A wire network of five cells at flux 1/4 per square

· · · 1 · ·
· 2 2 2 2 2
3 3 4 4 2 ·
5 · 4 4 · ·

Equal digits mark the unit squares of one cell, and thin wires follow the cells' outlines. With f = 1/4 flux quanta per square, bound the lowest eigenvalue λ of (−i d/ds − a)², where a is the vector potential along a wire and junctions are Kirchhoff. In a superconductor, λ sets the Little–Parks shift of Tc.

Bounds are rounded outwards (lower ones down, upper ones up). Percentages come from the printed bounds.

From the picture's lower left corner, the junctions are at A(3, 3), B(4, 3), C(1, 2), D(2, 2), E(0, 1), F(1, 1), G(2, 1), H(4, 1). A ring of length P whose flux is δ from an integer costs at least (2πδ/P)². Share out each wire's kinetic energy among rings:

cells enclosed | wires | P | flux | level | share | share×level ≥
1 | AB AB′ | 4 | 1/4 | π²/64 | 1/5 | 0.0308
2 | AB AC BH CD DH | 14 | 3/2 | π²/196 | 2/5 | 0.0201
3 | CD CE DG EF FG | 6 | 1/2 | π²/36 | 1/10 | 0.0274
5 | EF EF′ | 4 | 1/4 | π²/64 | 1/5 | 0.0308
2, 4 | AB AC BH CD DG GH | 16 | 5/2 | π²/256 | 1/5 | 0.0077
3, 4 | CD CE DH EF FG GH | 12 | 3/2 | π²/144 | 3/10 | 0.0205
1, 2, 3, 4, 5 | AB′ AC BH CE EF′ FG GH | 22 | 7/2 | π²/484 | 2/5 | 0.0081

No wire's shares may exceed 1 in all, and each wire collects share×level from every ring through it. The phase θ is for later.

wire | cells beside it | ℓ | θ = 2πf∫x dy | share used | cost per probability
AB | 1, 2 | 1 | 0 | 4/5 | 0.0308 + 0.0201 + 0.0077 = 0.0586
AB′ | 1 | 3 | −π/2 | 3/5 | 0.0308 + 0.0081 = 0.0389
AC | 2 | 3 | −π/2 | 1 | 0.0201 + 0.0077 + 0.0081 = 0.0359
BH | 2 | 6 | −11π/2 | 1 | 0.0201 + 0.0077 + 0.0081 = 0.0359
CD | 2, 3 | 1 | 0 | 1 | 0.0201 + 0.0274 + 0.0077 + 0.0205 = 0.0757
CE | 3 | 2 | 0 | 4/5 | 0.0274 + 0.0205 + 0.0081 = 0.0560
DG | 3, 4 | 1 | −π | 3/10 | 0.0274 + 0.0077 = 0.0351
DH | 2, 4 | 3 | −2π | 7/10 | 0.0201 + 0.0205 = 0.0406
EF | 3, 5 | 1 | 0 | 3/5 | 0.0274 + 0.0308 + 0.0205 = 0.0787
EF′ | 5 | 3 | π/2 | 3/5 | 0.0308 + 0.0081 = 0.0389
FG | 3 | 1 | 0 | 4/5 | 0.0274 + 0.0205 + 0.0081 = 0.0560
GH | 4 | 4 | π | 9/10 | 0.0077 + 0.0205 + 0.0081 = 0.0363

The cheapest wire bounds the whole, so λ ≥ 0.0351, set by DG. From above, London's trial state has constant modulus. If its phase winds (0, 1, 1, 1, 0) times around the cells, its loop currents 2πj obey Kirchhoff's equations, with lengths as resistances and winding − flux as the source:

4j₁ − j₂ = −1/4
−j₁ + 14j₂ − j₃ − 3j₄ = 1 − 3/2
−j₂ + 6j₃ − j₄ − j₅ = 1 − 1/2
−3j₂ − j₃ + 8j₄ = 1 − 1
−j₃ + 4j₅ = −1/4

Thus j ≈ (−0.07177, −0.03707, 0.06872, −0.00531, −0.04532), and Σj×(right side) ≈ 0.08217. Times 4π², over the total length 29, this gives λ ≤ 0.1119. The windings (0, 2, 1, 1, 0) give the next-lowest value, 0.1218.

Solving on each wire gives an exact count. The levels below k² number Σ⌊kℓ/π⌋ plus the negative pivots of the Hermitian matrix with diagonal Σ cot kℓ and off-diagonals −Σexp(iθ)/sin kℓ.

Here every kℓ is below π, so only the pivots count.

k | pivots, A to H | count
0.2517 | 6.01, 1.98, 5.87, 6.09, 5.70, 5.64, 3.60, 0.00063 | 0
0.2518 | 6.01, 1.98, 5.87, 6.09, 5.70, 5.64, 3.60, −0.0015 | 1

The count gives 0.063352 ≤ λ ≤ 0.063404. The rings reach 55% of that upper bound, and London's exceeds it by 76%.

The three methods at this and other fields:

flux f | rings' bound, best shares | λ | London's bound | windings
1/20 | 0.0144 | 0.0310 to 0.0311 | 0.0328 | (0, 0, 0, 0, 0)
1/10 | 0.0198 | 0.0412 to 0.0413 | 0.0551 | (0, 1, 0, 0, 0)
1/5 | 0.0223 | 0.0545 to 0.0546 | 0.0864 | (0, 1, 0, 1, 0)
1/4 | 0.0363 | 0.063352 to 0.063404 | 0.112 | (0, 1, 1, 1, 0)
3/10 | 0.0178 | 0.0591 to 0.0592 | 0.0916 | (0, 2, 1, 1, 0)
2/5 | 0.0246 | 0.0919 to 0.0920 | 0.153 | (0, 2, 1, 2, 0)
1/2 | 0.0309 | 0.0516 to 0.0517 | 0.175 | (0, 3, 1, 2, 1)